Anticommuting sets for the XYZ model on a graph of five sites and five bonds

Each site has a spin ½ with Pauli matrices X, Y, Z, and a string is a product of these. Enclose the lowest eigenvalue E₀ of
  (a) H = 2X₁X₂ + 3X₂X₃ + X₂X₄ + X₂X₅ + X₄X₅ − 2Y₁Y₂ + 3Y₂Y₃ − 2Y₂Y₄ − 2Y₂Y₅ + 3Y₄Y₅ + 3Z₁Z₂ + 3Z₂Z₃ + 3Z₂Z₄ + 3Z₂Z₅ + 2Z₄Z₅
  (b) H = X₁X₂ + X₂X₃ + X₂X₄ + 4X₂X₅ + 4X₄X₅ + 4Y₁Y₂ + 4Y₂Y₃ + 4Y₂Y₄ + Y₂Y₅ + Y₄Y₅ + 2Z₁Z₂ + 2Z₂Z₃ + 2Z₂Z₄ + Z₂Z₅ + 2Z₄Z₅

Bounds are rounded outwards (lower ones down, upper ones up). Percentages come from the rounded numbers as printed.

(a) Giving each term its own lowest eigenvalue, E₀ ≥ −34. These terms anticommute:
  X₁X₂ with Y₂Y₃, Y₂Y₄, Y₂Y₅, Z₂Z₃, Z₂Z₄, Z₂Z₅
  X₂X₃ with Y₁Y₂, Y₂Y₄, Y₂Y₅, Z₁Z₂, Z₂Z₄, Z₂Z₅
  X₂X₄ with Y₁Y₂, Y₂Y₃, Y₂Y₅, Y₄Y₅, Z₁Z₂, Z₂Z₃, Z₂Z₅, Z₄Z₅
  X₂X₅ with Y₁Y₂, Y₂Y₃, Y₂Y₄, Y₄Y₅, Z₁Z₂, Z₂Z₃, Z₂Z₄, Z₄Z₅
  X₄X₅ with Y₂Y₄, Y₂Y₅, Z₂Z₄, Z₂Z₅
  Y₁Y₂ with Z₂Z₃, Z₂Z₄, Z₂Z₅
  Y₂Y₃ with Z₁Z₂, Z₂Z₄, Z₂Z₅
  Y₂Y₄ with Z₁Z₂, Z₂Z₃, Z₂Z₅, Z₄Z₅
  Y₂Y₅ with Z₁Z₂, Z₂Z₃, Z₂Z₄, Z₄Z₅
  Y₄Y₅ with Z₂Z₄, Z₂Z₅
A sum Σ aP of mutually anticommuting strings squares to Σ a², so it is at least −√(Σ a²). Splitting the terms into such groups,
  2X₁X₂ + 3Y₂Y₃ + 3Z₂Z₄ ≥ −√(4 + 9 + 9) = −√22
  3Z₁Z₂ + 3X₂X₃ − 2Y₂Y₄ ≥ −√(9 + 9 + 4) = −√22
  −2Y₁Y₂ + 3Z₂Z₃ + X₂X₅ ≥ −√(4 + 9 + 1) = −√14
  X₂X₄ + 3Z₂Z₅ + 3Y₄Y₅ ≥ −√(1 + 9 + 9) = −√19
  2Z₄Z₅ − 2Y₂Y₅ ≥ −√(4 + 4) = −2√2
  X₄X₅ ≥ −1
and E₀ ≥ −1 − 2√2 − √14 − √19 − 2√22 ≥ −21.3099.

Putting a = ⟨P⟩ gives Σ⟨P⟩² ≤ 1 on any such set. These inequalities can be added with weights, even where the sets overlap. The weighted sets
  6 × {X₁X₂, Y₂Y₃, Z₂Z₄}
  1 × {X₂X₃, Y₁Y₂, Z₂Z₄}
  2 × {X₂X₃, Y₂Y₄, Z₁Z₂}
  4 × {X₂X₅, Y₁Y₂, Z₂Z₃}
  2 × {X₄X₅, Y₂Y₄, Z₂Z₅}
  2 × {X₂X₅, Y₂Y₄, Z₄Z₅}
  1 × {X₁X₂, Y₂Y₅, Z₂Z₃}
  4 × {X₂X₃, Y₂Y₅, Z₁Z₂}
  1 × {X₂X₄, Y₂Y₅, Z₄Z₅}
  5 × {X₂X₄, Y₄Y₅, Z₂Z₅}
add up to 7⟨X₁X₂⟩² + 7⟨X₂X₃⟩² + 6⟨X₂X₄⟩² + 6⟨X₂X₅⟩² + 2⟨X₄X₅⟩² + 5⟨Y₁Y₂⟩² + 6⟨Y₂Y₃⟩² + 6⟨Y₂Y₄⟩² + 6⟨Y₂Y₅⟩² + 5⟨Y₄Y₅⟩² + 6⟨Z₁Z₂⟩² + 5⟨Z₂Z₃⟩² + 7⟨Z₂Z₄⟩² + 7⟨Z₂Z₅⟩² + 3⟨Z₄Z₅⟩² ≤ 28. By Cauchy–Schwarz, with each squared coupling divided by its coefficient in that sum,
  ⟨H⟩² ≤ 28·(4/7 + 9/7 + 1/6 + 1/6 + 1/2 + 4/5 + 9/6 + 4/6 + 4/6 + 9/5 + 9/6 + 9/5 + 9/7 + 9/7 + 4/3) = 2146/5,
so E₀ ≥ −20.7172.

For an upper bound, take these blocks side by side (unnormalized, with Z = 1 on ↑):
  4|↑↑↓⟩ − 6|↑↓↑⟩ + |↓↑↓⟩ − |↓↓↑⟩ − |↓↓↓⟩ on sites 1, 2 and 3, with ⟨X₂⟩ = −2/55, ⟨Y₂⟩ = 0, ⟨Z₂⟩ = −21/55, ⟨X₁X₂⟩ = −8/55, ⟨Y₁Y₂⟩ = 8/55, ⟨Z₁Z₂⟩ = −19/55, ⟨X₂X₃⟩ = ⟨Y₂Y₃⟩ = −10/11, ⟨Z₂Z₃⟩ = −53/55
  |↑↓⟩ − |↓↑⟩ on sites 4 and 5, with ⟨X₄⟩ = ⟨Y₄⟩ = ⟨Z₄⟩ = ⟨X₅⟩ = ⟨Y₅⟩ = ⟨Z₅⟩ = 0, ⟨X₄X₅⟩ = ⟨Y₄Y₅⟩ = ⟨Z₄Z₅⟩ = −1
A term's mean is the product of its parts' means in the blocks. This gives ⟨H⟩ = 2·(−8/55) + 3·(−10/11) − 1 − 2·(8/55) + 3·(−10/11) + 3·(−1) + 3·(−19/55) + 3·(−53/55) + 2·(−1) = −878/55 ≤ −15.9636.

Hence −20.7172 ≤ E₀ ≤ −15.9636, a gap of 30% of the trial energy's depth below the spectrum's mean (at 0). Numerically (uncertified) E₀ ≈ −16.0000, so the lower bound has over 99% of the slack.

(b) Term by term, E₀ ≥ −34. Grouping the terms,
  X₁X₂ + 2Z₂Z₃ ≥ −√(1 + 4) = −√5
  2Z₁Z₂ + 4Y₂Y₃ + 4X₂X₅ ≥ −√(4 + 16 + 16) = −6
  4Y₁Y₂ + X₂X₃ + 2Z₂Z₄ ≥ −√(16 + 1 + 4) = −√21
  X₂X₄ + 2Z₄Z₅ + Y₂Y₅ ≥ −√(1 + 4 + 1) = −√6
  4Y₂Y₄ + 4X₄X₅ + Z₂Z₅ ≥ −√(16 + 16 + 1) = −√33
  Y₄Y₅ ≥ −1
and E₀ ≥ −7 − √5 − √6 − √21 − √33 ≥ −22.0127.

The weighted sets
  4 × {X₂X₄, Y₂Y₃, Z₁Z₂}
  3 × {X₁X₂, Y₂Y₃, Z₂Z₄}
  3 × {X₂X₃, Y₁Y₂, Z₂Z₄}
  6 × {X₂X₅, Y₁Y₂, Z₂Z₃}
  2 × {X₂X₅, Y₂Y₃, Z₁Z₂}
  6 × {X₄X₅, Y₂Y₄, Z₂Z₅}
  5 × {X₂X₅, Y₂Y₄, Z₄Z₅}
  3 × {X₄X₅, Y₂Y₅, Z₂Z₄}
  2 × {X₂X₅, Y₄Y₅, Z₂Z₄}
add up to 3⟨X₁X₂⟩² + 3⟨X₂X₃⟩² + 4⟨X₂X₄⟩² + 15⟨X₂X₅⟩² + 9⟨X₄X₅⟩² + 9⟨Y₁Y₂⟩² + 9⟨Y₂Y₃⟩² + 11⟨Y₂Y₄⟩² + 3⟨Y₂Y₅⟩² + 2⟨Y₄Y₅⟩² + 6⟨Z₁Z₂⟩² + 6⟨Z₂Z₃⟩² + 11⟨Z₂Z₄⟩² + 6⟨Z₂Z₅⟩² + 5⟨Z₄Z₅⟩² ≤ 34. By Cauchy–Schwarz,
  ⟨H⟩² ≤ 34·(1/3 + 1/3 + 1/4 + 16/15 + 16/9 + 16/9 + 16/9 + 16/11 + 1/3 + 1/2 + 4/6 + 4/6 + 4/11 + 1/6 + 4/5) = 45883/110,
so E₀ ≥ −20.4235.

For an upper bound, start from the uniform mixture with Y₁Y₂ = Y₂Y₃ = X₄X₅ = Z₄Z₅ = −1. With c = cos θ and s = sin θ, U = exp(iθG/2) has U†PU = cP + i·sPG if P anticommutes with G. Apply U in turn for
  G = Y₁Z₂X₃, c₁ = 4/5, s₁ = 3/5
  G = Z₁X₂Y₃, c₂ = 15/17, s₂ = −8/17
  G = Y₂X₄Z₅, c₃ = 24/25, s₃ = 7/25
  G = X₂Y₄Z₅, c₄ = 40/41, s₄ = 9/41
Only products of the fixed strings have nonzero means in the starting state, so ⟨X₁X₂⟩ = c₁s₂c₃ = −768/2125, ⟨X₂X₃⟩ = −s₁c₂c₃ = −216/425, ⟨X₂X₄⟩ = c₃s₄ = 216/1025, ⟨X₂X₅⟩ = −s₄ = −9/41, ⟨X₄X₅⟩ = −c₃ = −24/25, ⟨Y₁Y₂⟩ = −c₁c₄ = −32/41, ⟨Y₂Y₃⟩ = −c₂c₄ = −600/697, ⟨Y₂Y₄⟩ = −s₃c₄ = −56/205, ⟨Y₂Y₅⟩ = s₃ = 7/25, ⟨Y₄Y₅⟩ = −c₄ = −40/41, ⟨Z₁Z₂⟩ = s₂c₃c₄ = −1536/3485, ⟨Z₂Z₃⟩ = −s₁c₃c₄ = −576/1025, ⟨Z₂Z₄⟩ = 0, ⟨Z₂Z₅⟩ = s₃s₄ = 63/1025, ⟨Z₄Z₅⟩ = −c₃c₄ = −192/205. This gives ⟨H⟩ = −768/2125 − 216/425 + 216/1025 + 4·(−9/41) + 4·(−24/25) + 4·(−32/41) + 4·(−600/697) + 4·(−56/205) + 7/25 − 40/41 + 2·(−1536/3485) + 2·(−576/1025) + 63/1025 + 2·(−192/205) ≤ −17.5476.

Hence −20.4235 ≤ E₀ ≤ −17.5476, a gap of 16% of the trial energy's depth below the spectrum's mean (at 0). Numerically E₀ ≈ −17.7145, so the lower bound has 94% of the slack.